The one-dimensional soft-Coulomb model of He–H–H

Four electrons on a continuous line repel by w(r) = 1/√(r² + 0.5625), in atomic units. Fixed nuclei of charges 2, 1 and 1 at x = −3.25, −0.75 and 3.25 attract each with v(x) = −2/√((x + 3.25)² + 0.5625) − 1/√((x + 0.75)² + 0.5625) − 1/√((x − 3.25)² + 0.5625). E is the lowest singlet, and E′ the lowest triplet. Nuclear repulsion is not included.

Bounds, including those on v and orbital energies, are rounded outwards (lower ones down, upper ones up). Gaps come from the printed numbers.

Cutting the line at ±13 with Neumann conditions can only lower E, and v ≥ −0.348 outside. With one, two, three or four electrons out there, their repulsion dropped and the rest bounded as below, the energy is at least −5.234 − 0.348 = −5.582, −4.153 − 2 × 0.348 = −4.849, −2.497 − 3 × 0.348 = −3.541 or −4 × 0.348 = −1.392. So a lower bound for |x| < 13 holds on the whole line, up to −5.582.

At the nuclei, v(−3.25) = −8/3 − 1/√6.8125 − 1/√42.8125 = −3.203, v(−0.75) = −2/√6.8125 − 4/3 − 1/√16.5625 = −2.345 and v(3.25) = −2/√42.8125 − 1/√16.5625 − 4/3 = −1.885. Inside the cuts, orbitals 1 to 6 have energies of at least −2.497, −1.864, −1.452, −1.266, −0.927, −0.699. Dropping w gives E ≥ −2 × 2.497 − 2 × 1.864 = −8.722.

A preliminary trial state gives E ≤ −5.84. Bazley's inequality w ≥ P[P(w + c)⁻¹P]⁻¹P − c holds for any projection P and shift c > 0. If P keeps the orbital products with energy under the cutoff −5.84 + 6c, all others stay at or above −5.84, and a finite matrix gives the bound. Projected singly, the pairs in the orbitals (1,1,2,2), even or odd under exchange, would trade means for harmonic means:
pair | number | ⟨w⟩ | 1/⟨1/(w + 0.02)⟩ − 0.02
(1,1) even | 1 | 0.929 | 0.806
(1,2) odd | 3 | 0.577 − 0.108 ≈ 0.469 | 0.408
(1,2) even | 1 | 0.577 + 0.108 ≈ 0.685 | 0.523
(2,2) even | 1 | 0.755 | 0.550
First order is about −8.722 + 0.929 + 3 × 0.469 + 0.685 + 0.755 ≈ −4.946. The cutoff −5.72 keeps 144 singlets and gives −5.892. The best trial state's main configurations in the first eight orbitals have these uncertified weights.
orbitals | energy | in that matrix's lowest state | in the best trial state
(1,1,2,3) | −2 × 2.497 − 1.864 − 1.452 = −8.310 | 0.7267 | 0.7195
(1,1,2,4) | −2 × 2.497 − 1.864 − 1.266 = −8.124 | 0.0998 | 0.0965
(1,1,3,3) | −2 × 2.497 − 2 × 1.452 = −7.898 | 0.0325 | 0.0343
(1,1,2,2) | −2 × 2.497 − 2 × 1.864 = −8.722 | 0.0321 | 0.0321
(1,2,3,4) | −2.497 − 1.864 − 1.452 − 1.266 = −7.079 | 0.0224 | 0.0251
(1,1,2,5) | −2 × 2.497 − 1.864 − 0.927 = −7.785 | 0.0213 | 0.0196
(1,1,3,6) | −2 × 2.497 − 1.452 − 0.699 = −7.145 | 0.0095 | 0.0103
all others | – | 0.0557 | 0.0626

Rayleigh–Ritz with walls at ±13 gives upper bounds, and gaps are relative to w's effect, 2.87.
c | cutoff | Neumann states | lower | upper | gap | time
0.02 | −5.72 | 144 | −5.892 | −5.850 | 1.5% | 90 ms
0.15 | −4.94 | 362 | −5.876 | −5.853 | 0.80% | 0.16 s
0.3 | −4.04 | 885 | −5.867 | −5.855 | 0.42% | 0.46 s
So −5.867 ≤ E ≤ −5.855. Removing electrons in turn (the least spin is lowest, by Lieb–Mattis) leaves [He–H–H]⁺ in [−5.2312, −5.2278], costing 0.6238 to 0.6392, then [He–H–H]²⁺ in [−4.15200, −4.15195], costing 1.07580 to 1.07925, then [He–H–H]³⁺ in [−2.49604, −2.49603], costing 1.65591 to 1.65597.

The same method encloses the other state.
state | bound without w (inside the cuts) | main orbitals and weight | lower | upper | minus E
lowest triplet | −8.310 | (1,1,2,3), 72% | −5.852 | −5.840 | [0.003, 0.027]

Moving the three nuclei gives:
spacings | nuclear repulsion | that plus E | E′ − E (≥ 0 by Lieb–Mattis)
1.5, 3 | 2w(1.5) + w(3) + 2w(4.5) = 1.9543 | [−4.526, −4.507] | [0.068, 0.107]
2, 3.5 | 2w(2) + w(3.5) + 2w(5.5) = 1.5760 | [−4.548, −4.530] | [0.021, 0.058]
2.5, 4 | 2w(2.5) + w(4) + 2w(6.5) = 1.3176 | [−4.550, −4.537] | [0.003, 0.027]
3, 4.5 | 2w(3) + w(4.5) + 2w(7.5) = 1.1313 | [−4.562, −4.544] | [0, 0.023]
4, 5.5 | 2w(4) + w(5.5) + 2w(9.5) = 0.8815 | [−4.574, −4.555] | [0, 0.021]